Four particles on a line with contact forces, of masses 1, 1, 4 and 4

In the 1D continuum (ħ = 1), four particles with masses 1, 1, 4 and 4 have
H = p₁²/2 + p₂²/2 + p₃²/8 + p₄²/8 + δ(x₁₂) − 6δ(x₁₃) − 2δ(x₁₄) − 2δ(x₂₃) − δ(x₂₄) + δ(x₃₄).
E is the bottom of the spectrum at zero total momentum, with no exchange symmetry imposed. Here xᵢⱼ = xᵢ − xⱼ.

Final and intermediate bounds are rounded outwards (lower ones down, upper ones up). Percentage gaps come from the printed bounds.

1. Pairs. If the momentum k is conjugate to a separation x, the lowest level of ak² − gδ(x) is −g²/(4a). A sum of such terms is at least the sum of their minima, and repulsions can be dropped. If each particle splits its kinetic energy equally among its attractive pairs, they get a = 5/16, 5/16, 5/16, 5/16, and E ≥ −(36/(5/16) + 2·4/(5/16) + 1/(5/16))/4 = −36.

2. Local energy. The kinks of ψ = exp(−0.1(−5|x₁₂| + 48|x₁₃| + 16|x₁₄| + 16|x₂₃| + 8|x₂₄| − 20|x₃₄|)) cancel every δ. With the particles in a given order, ψ decays along each gap at a rate that sums the coefficients across it. Let Q = Σ (change of rate at a particle)²/(its mass). With rates in units of 0.1, Hψ/ψ = −0.005Q. Up to symmetry the orders are
1234: rates 59, 88, 4; Q = 59² + 29² + 84²/4 + 4²/4 = 6090
1243: rates 59, 88, 44; Q = 59² + 29² + 44²/4 + 44²/4 = 5290
1324: rates 59, 7, 4; Q = 59² + 52²/4 + 3² + 4²/4 = 4170
1342: rates 59, 7, 19; Q = 59² + 52²/4 + 12²/4 + 19² = 4554
1423: rates 59, 31, 44; Q = 59² + 28²/4 + 13² + 44²/4 = 4330
1432: rates 59, 31, 19; Q = 59² + 28²/4 + 12²/4 + 19² = 4074
2134: rates 19, 88, 4; Q = 19² + 69² + 84²/4 + 4²/4 = 6890
2143: rates 19, 88, 44; Q = 19² + 69² + 44²/4 + 44²/4 = 6090
2314: rates 19, 31, 4; Q = 19² + 12²/4 + 27² + 4²/4 = 1130
2413: rates 19, 7, 44; Q = 19² + 12²/4 + 37² + 44²/4 = 2250
3124: rates 44, 7, 4; Q = 44²/4 + 37² + 3² + 4²/4 = 1866
3214: rates 44, 31, 4; Q = 44²/4 + 13² + 27² + 4²/4 = 1386
By Barta's inequality the worst order, 2134, gives E ≥ −0.005·6890 = −34.45.

3. The same ψ as a trial state. An order's weight is its relative multiplicity (1 unless marked) over the product of its rates:
Σ weights = 1/20768 + 1/228448 + 1/1652 + 1/7847 + 1/80476 + 1/34751 + 1/6688 + 1/73568 + 1/2356 + 1/5852 + 1/1232 + 1/5456 ≤ 0.0025800,
Σ weights·Q = 6090/20768 + 5290/228448 + 4170/1652 + 4554/7847 + 4330/80476 + 4074/34751 + 6890/6688 + 6090/73568 + 1130/2356 + 2250/5852 + 1866/1232 + 1386/5456 ≥ 7.3377,
so E ≤ −0.005·7.3377/0.0025800 ≤ −14.22.

Result: −34.45 ≤ E ≤ −14.22. Relative to the trial state's total binding, 14.22, the gaps are 153% (equal shares) and 142% (local energy). Orders equivalent to 2134 hold 5.8% of ψ², and those equivalent to 3124, with the largest weight, hold 31.5%.

The same argument bounds each pair of fragments. Their largest Q (0 for one without attraction) add up to one of these values, each shown for one split:
234 and 1: 24² + 36²/4 + 12²/4 = 936
134 and 2: 64² + 68²/4 + 4²/4 = 5256
124 and 3: 3² + 21² + 24²/4 = 594
123 and 4: 11² + 53² + 64²/4 = 3954
34 and 12: 0
24 and 13: 8² + 8²/4 + 48² + 48²/4 = 2960
23 and 14: 16² + 16²/4 + 16² + 16²/4 = 640
So the break-up threshold is at least −0.005·5256 = −26.28, which is too low for −14.22 to prove binding.

Second case. Four particles with masses 4, 1, 4 and 1 have
H = p₁²/8 + p₂²/2 + p₃²/8 + p₄²/2 − 3δ(x₁₂) − 2δ(x₁₄) − 2δ(x₂₃) − 3δ(x₂₄) − δ(x₃₄).

1. Pairs. If each particle splits its kinetic energy equally among its attractive pairs, they get a = 11/48, 11/48, 11/48, 1/3, 11/48, and E ≥ −(9/(11/48) + 2·4/(11/48) + 9/(1/3) + 1/(11/48))/4 = −1161/44 ≥ −26.39.

2. Local energy. The kinks of ψ = exp(−0.1(24|x₁₂| + 16|x₁₄| + 16|x₂₃| + 15|x₂₄| + 8|x₃₄|)) cancel every δ. With rates in units of 0.1, Hψ/ψ = −0.005Q. Up to symmetry the orders are
1234: rates 40, 47, 39; Q = 40²/4 + 7² + 8²/4 + 39² = 1986
1243: rates 40, 47, 24; Q = 40²/4 + 7² + 23² + 24²/4 = 1122
1324: rates 40, 64, 39; Q = 40²/4 + 24²/4 + 25² + 39² = 2690
1342: rates 40, 64, 55; Q = 40²/4 + 24²/4 + 9² + 55² = 3650
1423: rates 40, 47, 24; Q = 40²/4 + 7² + 23² + 24²/4 = 1122
1432: rates 40, 47, 55; Q = 40²/4 + 7² + 8²/4 + 55² = 3490
2134: rates 55, 47, 39; Q = 55² + 8²/4 + 8²/4 + 39² = 4578
2143: rates 55, 47, 24; Q = 55² + 8²/4 + 23² + 24²/4 = 3714
2314: rates 55, 47, 39; Q = 55² + 8²/4 + 8²/4 + 39² = 4578
2413: rates 55, 64, 24; Q = 55² + 9² + 40²/4 + 24²/4 = 3650
3124: rates 24, 64, 39; Q = 24²/4 + 40²/4 + 25² + 39² = 2690
3214: rates 24, 47, 39; Q = 24²/4 + 23² + 8²/4 + 39² = 2210
By Barta's inequality a worst order, 2134, gives E ≥ −0.005·4578 = −22.89.

3. The same ψ as a trial state.
Σ weights = 1/73320 + 1/45120 + 1/99840 + 1/140800 + 1/45120 + 1/103400 + 1/100815 + 1/62040 + 1/100815 + 1/84480 + 1/59904 + 1/43992 ≤ 0.00017198,
Σ weights·Q = 1986/73320 + 1122/45120 + 2690/99840 + 3650/140800 + 1122/45120 + 3490/103400 + 4578/100815 + 3714/62040 + 4578/100815 + 3650/84480 + 2690/59904 + 2210/43992 ≥ 0.45247,
so E ≤ −0.005·0.45247/0.00017198 ≤ −13.15.

Result: −22.89 ≤ E ≤ −13.15. Relative to the trial state's total binding, 13.15, the gaps are 101% (equal shares) and 74.1% (local energy). Orders equivalent to 2134 hold 5.8% of ψ², and those equivalent to 3214, with the largest weight, hold 13.2%.

The same argument bounds each pair of fragments. Their largest Q add up to one of these values, each shown for one split:
234 and 1: 31² + 8²/4 + 23² = 1506
134 and 2: 16²/4 + 8²/4 + 24² = 656
124 and 3: 39² + 8²/4 + 31² = 2498
123 and 4: 24²/4 + 16²/4 + 40² = 1808
34 and 12: 8²/4 + 8² + 24²/4 + 24² = 800
24 and 13: 15² + 15² = 450
23 and 14: 16² + 16²/4 + 16²/4 + 16² = 640
So the break-up threshold is at least −0.005·2498 = −12.49, and the cluster is bound by at least 0.66.

Third case. Four particles with masses 1, 1, 4 and 4 have
H = p₁²/2 + p₂²/2 + p₃²/8 + p₄²/8 − 2δ(x₁₂) − 2δ(x₁₃) − 2δ(x₁₄) − 2δ(x₂₃) − 2δ(x₂₄) − 3δ(x₃₄).

1. Pairs. If each particle splits its kinetic energy equally among its pairs, they get a = 1/3, 5/24, 5/24, 5/24, 5/24, 1/12, and E ≥ −(4/(1/3) + 4·4/(5/24) + 9/(1/12))/4 = −49.2.

2. Local energy. The kinks of ψ = exp(−0.2(5|x₁₂| + 8|x₁₃| + 8|x₁₄| + 8|x₂₃| + 8|x₂₄| + 30|x₃₄|)) cancel every δ. With rates in units of 0.2, Hψ/ψ = −0.02Q. Up to symmetry, with relative multiplicities marked ×, the orders are
1234 (×2): rates 21, 32, 46; Q = 21² + 11² + 14²/4 + 46²/4 = 1140
1324 (×2): rates 21, 51, 46; Q = 21² + 30²/4 + 5² + 46²/4 = 1220
1342: rates 21, 51, 21; Q = 21² + 30²/4 + 30²/4 + 21² = 1332
3124: rates 46, 51, 46; Q = 46²/4 + 5² + 5² + 46²/4 = 1108
By Barta's inequality the worst order, 1342, gives E ≥ −0.02·1332 = −26.64.

3. The same ψ as a trial state.
Σ weights = 2/30912 + 2/49266 + 1/22491 + 1/107916 ≤ 0.00015903,
Σ weights·Q = 2280/30912 + 2440/49266 + 1332/22491 + 1108/107916 ≥ 0.19277,
so E ≤ −0.02·0.19277/0.00015903 ≤ −24.24.

Result: −26.64 ≤ E ≤ −24.24. Relative to the trial state's total binding, 24.24, the gaps are 103% (equal shares) and 9.9% (local energy). Orders equivalent to 1342 hold 28.0% of ψ², and those equivalent to 1234, with the largest weight, hold 40.7%.

The same argument bounds each pair of fragments. Their largest Q add up to one of these values, each shown for one split:
234 and 1: 16² + 22²/4 + 38²/4 = 738
124 and 3: 13² + 13² = 338
34 and 12: 30²/4 + 30²/4 + 5² + 5² = 500
24 and 13: 8² + 8²/4 + 8² + 8²/4 = 160
So the break-up threshold is at least −0.02·738 = −14.76, and the cluster is bound by at least 9.48.